A correlation in the Ising model with couplings of both signs on the dual bow-tie lattice with two types of bond

The infinite dual bow-tie lattice has sites A, B and C in each cell (x,y). With a bare letter meaning cell 0, the bonds of type 1 are the translates of A–B, A–B(1,0), B–C and B–C(−1,0); those of type 2 are the translates of A–C(0,−1). Each site has a spin + or −, and δᵢⱼ is 1 for equal spins and 0 otherwise. The Boltzmann weight has a factor (1/2)^δᵢⱼ for each bond of type 1 and 3^δᵢⱼ for each bond of type 2. Up to a shift of the energy's zero, that is H = −ΣJσᵢσⱼ with βJ₁ = −0.347 and βJ₂ = 0.549. Bound ⟨δᵢⱼ⟩ on sites A and C(0,−1), averaged over the lattice's symmetries, in any periodic Gibbs state.

Bounds are rounded outwards (lower ones down, upper ones up), and the gaps between them come from the printed numbers.

Averaging over lattice symmetries and reversing all spins keeps a state Gibbs. In a Gibbs state any finite set of free sites has Boltzmann probabilities given its boundary (the Dobrushin–Lanford–Ruelle equations), but the boundary's distribution is unknown. So any quantity's average lies between its least and greatest conditional mean, and terms that average to zero by symmetry may be added to it first. The tables give these conditional means, with one boundary state for each distinct row of means, and in each ⟨X⟩ is the wanted average.

Let site 0 = A be free, with the boundary 1 = B, 2 = B(1,0), 3 = C(0,−1). Take X = δ₀₃.
boundary | odds +:− | X
+++ | 3:4 | 3/7
++− | 1:12 | 12/13
+−+ | 3:1 | 3/4
X is least at +++, so ⟨X⟩ ≥ 3/7. X is greatest at ++−, so ⟨X⟩ ≤ 12/13.

Let sites 0 = C(0,−1) and 1 = A be free, with the boundary 2 = B(0,−1), 3 = B(1,−1), 4 = B, 5 = B(1,0). Take X = δ₀₁.
boundary | odds ++:+−:−+:−− | X
++++ | 3:4:4:48 | 51/59
+++− | 3:1:4:12 | 3/4
++−− | 12:1:16:12 | 24/41
X is least at ++−−, so ⟨X⟩ ≥ 24/41. X is greatest at ++++, so ⟨X⟩ ≤ 51/59.

Let sites 0 = B(0,−1), 1 = C(0,−1) and 2 = A be free, with the boundary 3 = A(0,−1), 4 = A(−1,−1), 5 = C(−1,−1), 6 = B(1,−1), 7 = B, 8 = B(1,0). Take X = δ₁₂, Y = δ₀₂, V = (δ₁₇ + δ₁₈ + δ₂₆ + δ₅₇)/4 and W = δ₅₇. By symmetry ⟨Y⟩ = ⟨V⟩ and ⟨Y⟩ = ⟨W⟩.
boundary | odds +++:++−:+−+:+−−:−++:−+−:−−+:−−− | X | Y | V | W | X − (6/13)(Y − V) + (1/19)(Y − W) | X − (9/16)(Y − V) + (2/25)(Y − W)
++++++ | 3:4:4:48:48:64:16:192 | 291/379 | 263/379 | 172/379 | 1 | 0.641 | 0.608
+++++− | 3:1:4:12:48:16:16:48 | 3/4 | 71/148 | 367/592 | 1 | 0.787 | 0.787
++++−+ | 3:1:4:12:48:16:16:48 | 3/4 | 71/148 | 219/592 | 0 | 0.725 | 0.727
++++−− | 12:1:16:12:192:16:64:48 | 264/361 | 92/361 | 141/361 | 0 | 0.807 | 0.828
+++−++ | 3:4:1:12:48:64:4:48 | 111/184 | 29/46 | 275/368 | 1 | 3623/5681 | 0.639
+++−+− | 3:1:1:3:48:16:4:12 | 3/4 | 4/11 | 13/22 | 1 | 0.821 | 0.827
+++−−+ | 3:1:1:3:48:16:4:12 | 3/4 | 4/11 | 15/44 | 0 | 0.759 | 0.766
+++−−− | 12:1:4:3:192:16:16:12 | 219/256 | 11/64 | 51/512 | 0 | 0.831 | 0.8286
++−+++ | 3:4:4:48:12:16:4:48 | 111/139 | 71/139 | 93/556 | 0 | 0.667 | 0.646
++−++− | 3:1:4:12:12:4:4:12 | 3/4 | 23/52 | 75/208 | 0 | 0.736 | 0.739
++−+−+ | 3:1:4:12:12:4:4:12 | 3/4 | 23/52 | 127/208 | 1 | 0.798 | 0.800
++−+−− | 12:1:16:12:48:4:16:12 | 84/121 | 4/11 | 325/484 | 1 | 0.803 | 0.816
++−−++ | 3:4:1:12:12:16:1:12 | 39/61 | 32/61 | 57/122 | 0 | 0.640 | 0.649
++−−+− | 3:1:1:3:12:4:1:3 | 3/4 | 11/28 | 39/112 | 0 | 0.750 | 0.756
++−−−+ | 3:1:1:3:12:4:1:3 | 3/4 | 11/28 | 67/112 | 1 | 0.813 | 0.817
++−−−− | 12:1:4:3:48:4:4:3 | 66/79 | 23/79 | 59/158 | 1 | 0.836 | 0.825
+−++++ | 3:4:4:48:12:16:4:48 | 111/139 | 71/139 | 58/139 | 1 | 0.730 | 0.707
+−++−− | 12:1:16:12:48:4:16:12 | 84/121 | 4/11 | 51/121 | 0 | 0.740 | 0.756
+−+−++ | 3:4:1:12:12:16:1:12 | 39/61 | 32/61 | 175/244 | 1 | 0.703 | 0.710
+−+−−− | 12:1:4:3:48:4:4:3 | 66/79 | 23/79 | 39/316 | 0 | 0.773 | 0.764
X − (6/13)(Y − V) + (1/19)(Y − W) is least at +++−++, so ⟨X⟩ ≥ 3623/5681. X − (9/16)(Y − V) + (2/25)(Y − W) is greatest at +++−−−, so ⟨X⟩ ≤ 0.8286.

Using every such identity gives a linear program for the boundary states' probabilities. Each row below adds one set of free sites, which replaces any that it contains. Gaps are relative to |⟨δᵢⱼ⟩ − 1/2|, the distance from random states, which is 0.257 at the Monte Carlo estimate ⟨δᵢⱼ⟩ ≈ 0.757.
region added | unknowns | ⟨δᵢⱼ⟩ ≥ | ⟨δᵢⱼ⟩ ≤ | gap | time
each single site | 8 | 0.428 | 0.924 | 193% | 0.01 s
C(0,−1), A | 10 | 0.585 | 0.865 | 109% | <0.01 s
A, B | 21 | 0.641 | 0.847 | 80% | 0.02 s
A, B, C | 15 | 0.647 | 0.845 | 77% | 0.01 s
B(0,−1), C(0,−1), A | 42 | 0.691 | 0.816 | 49% | 0.03 s
A, B, C, A(0,1) | 32 | 0.708 | 0.806 | 38% | 0.02 s
A, C, A(1,0), B(1,0), C(1,0) | 46 | 0.713 | 0.805 | 36% | 0.03 s
C(0,−1), A(1,−1), B(1,−1), C(1,−1), A, A(1,0) | 78 | 0.721 | 0.796 | 29% | 0.07 s
A, C, A(1,0), B(1,0), C(1,0), A(0,1), A(1,1) | 36 | 0.725 | 0.794 | 27% | 0.04 s
C(0,−1), A, C, A(1,0), B(1,0), C(1,0), A(0,1), A(1,1) | 128 | 0.736 | 0.792 | 22% | 0.4 s

In row 9, the range is [0.628, 0.848] from one region and its own symmetries alone, the same with identities between single sites and [0.725, 0.794] with those between pairs. Using translations as the only lattice symmetry gives [0.725, 0.795]. The largest shifts, in total variation, that each neighbour alone can cause in a site's distribution sum to as much as 4×3/10 = 1.20, so Dobrushin's criterion does not apply. With the weight (1/2)^(δᵢⱼ) changed to w^(δᵢⱼ), row 9 gives [0.557, 0.968] at w = 1/5, [0.669, 0.894] at w = 1/3, [0.744, 0.758] at w = 2/3 and [0.749, 0.752] at w = 4/5.